Gap of an XYZ ferromagnet at its factorizing field on the honeycomb bilayer

Spins ½ sit on the honeycomb bilayer (each site has 3 in-plane bonds and 1 interlayer bond). H sums a term h over the bonds: P + 2Q on in-plane bonds and 2P + 2Q on interlayer bonds, where P projects on |↑↑⟩ − 2|↓↓⟩ and Q on the singlet. Bound the least nonzero level Δ in the limit of large tori.

All bounds are rounded outwards (lower ones down, upper ones up). The percentage width comes from the printed bounds.

In Pauli matrices, h = 3/4 − (7/10)XX′ − (3/10)YY′ − (1/4)ZZ′ − (3/20)(Z + Z′) on in-plane bonds and h = 1 − (9/10)XX′ − (1/10)YY′ − (3/10)(Z + Z′) on interlayer bonds. The two uniform products of |↑⟩ ± (√2/2)|↓⟩ have zero energy, and overlap by 1/3 per site.

Upper bounds. Call one ground state's spin 0 and the orthogonal spin 1. Then h on in-plane bonds gives 01 the energy 7/5 and 11 the energy 1/5, with amplitude −3/5 for 01 ↔ 10 and −√2/5 for 01 ↔ 11; h on interlayer bonds gives 01 the energy 9/5 and 11 the energy 2/5, with amplitude −1/5 for 01 ↔ 10 and −2√2/5 for 01 ↔ 11. Waves of a few flips become orthogonal to both ground states on large tori. One flip spread evenly over all sites costs 3 × 4/5 + 1 × 8/5 = 4. The normalized uniform waves of one flip, two on in-plane bonds and two on interlayer bonds have the matrix [[4,−2√3/5,−4/5], [−2√3/5,47/5,0], [−4/5,0,44/5]], whose lowest level gives Δ ≤ 3.79. Bloch waves of all configurations within 1, 2 moves of one flip (12, 54 per cell, 0.05 s) give 3.79, 3.75, and 94.1% of the best one's weight is on single flips. Allowing up to 4 moves gains nothing in the first 3 digits.

Lower bounds come from H² ≥ γH. In H², products of disjoint bonds are ≥ 0, and adjacent ones obey {h,h′} ≥ −c(h + h′), with c set by the worse parity sector of three spins:
in-plane then in-plane, on ↓↑↑, ↑↓↑, ↑↑↓, ↓↓↓: h + h′ = [[6,−5,0,−2], [−5,10,−5,0], [0,−5,6,−2], [−2,0,−2,8]]/5, {h,h′} = [[10,−30,29,−18], [−30,50,−30,20], [29,−30,10,−18], [−18,20,−18,32]]/25, c = 19/30
in-plane then interlayer, on ↓↑↑, ↑↓↑, ↑↑↓, ↓↓↓: h + h′ = [[7,−5,0,−4], [−5,10,−5,0], [0,−5,6,−2], [−4,0,−2,12]]/5, {h,h′} = [[20,−35,33,−36], [−35,50,−30,30], [33,−30,10,−26], [−36,30,−26,64]]/25, c = 0.5931 ≤ 0.594
Also h ≤ h² ≤ 2h on in-plane bonds and h² = 2h on interlayer bonds. So the weakest bonds, the in-plane ones, are left with γ = 1 − 4 × 19/30 − 2 × 0.594 ≈ −2.7, which proves nothing.

Knabe's argument squares the star of bonds at each site, which counts each adjacent pair once and each h² twice. The star of 4 has gap ≥ 1.021. Then each bond is left with γ = 1.021 + 1.021 − 2, and Δ ≥ 0.042.
The squares of bonds have gap (22 − 2√46)/5 ≥ 1.687. Square each instead, correct the count of h², and pay c for the adjacent pairs left over. Then the weakest bonds, the in-plane ones, are left with γ = 1 × 1.687 − 4 × 19/30 ≈ −0.85, which proves nothing.

A semidefinite program instead splits H² − γH, sharing out its nearby products and each P and Q among clusters so that every cluster's operator is ≥ 0:
clusters added | shapes so far | unknown weights | Δ ≥ | seconds
three connected sites | 2 | 6 | fails (≈ −1.8) | 0.02
a site with its neighbours and all their mutual bonds | 3 | 12 | 0.649 | 0.05
loops of 4 and 6 sites | 5 | 24 | 1.70 | 0.1
all connected sets of 4 | 11 | 60 | 1.71 | 0.2
all connected sets of 5 | 25 | 236 | 2.03 | 0.7
two loops with a common bond, up to 7 sites | 26 | 250 | 2.19 | 0.8
Without the products of disjoint bonds, the last row would give 0.654.

So 2.19 ≤ Δ ≤ 3.75, a width of 42% of the upper bound.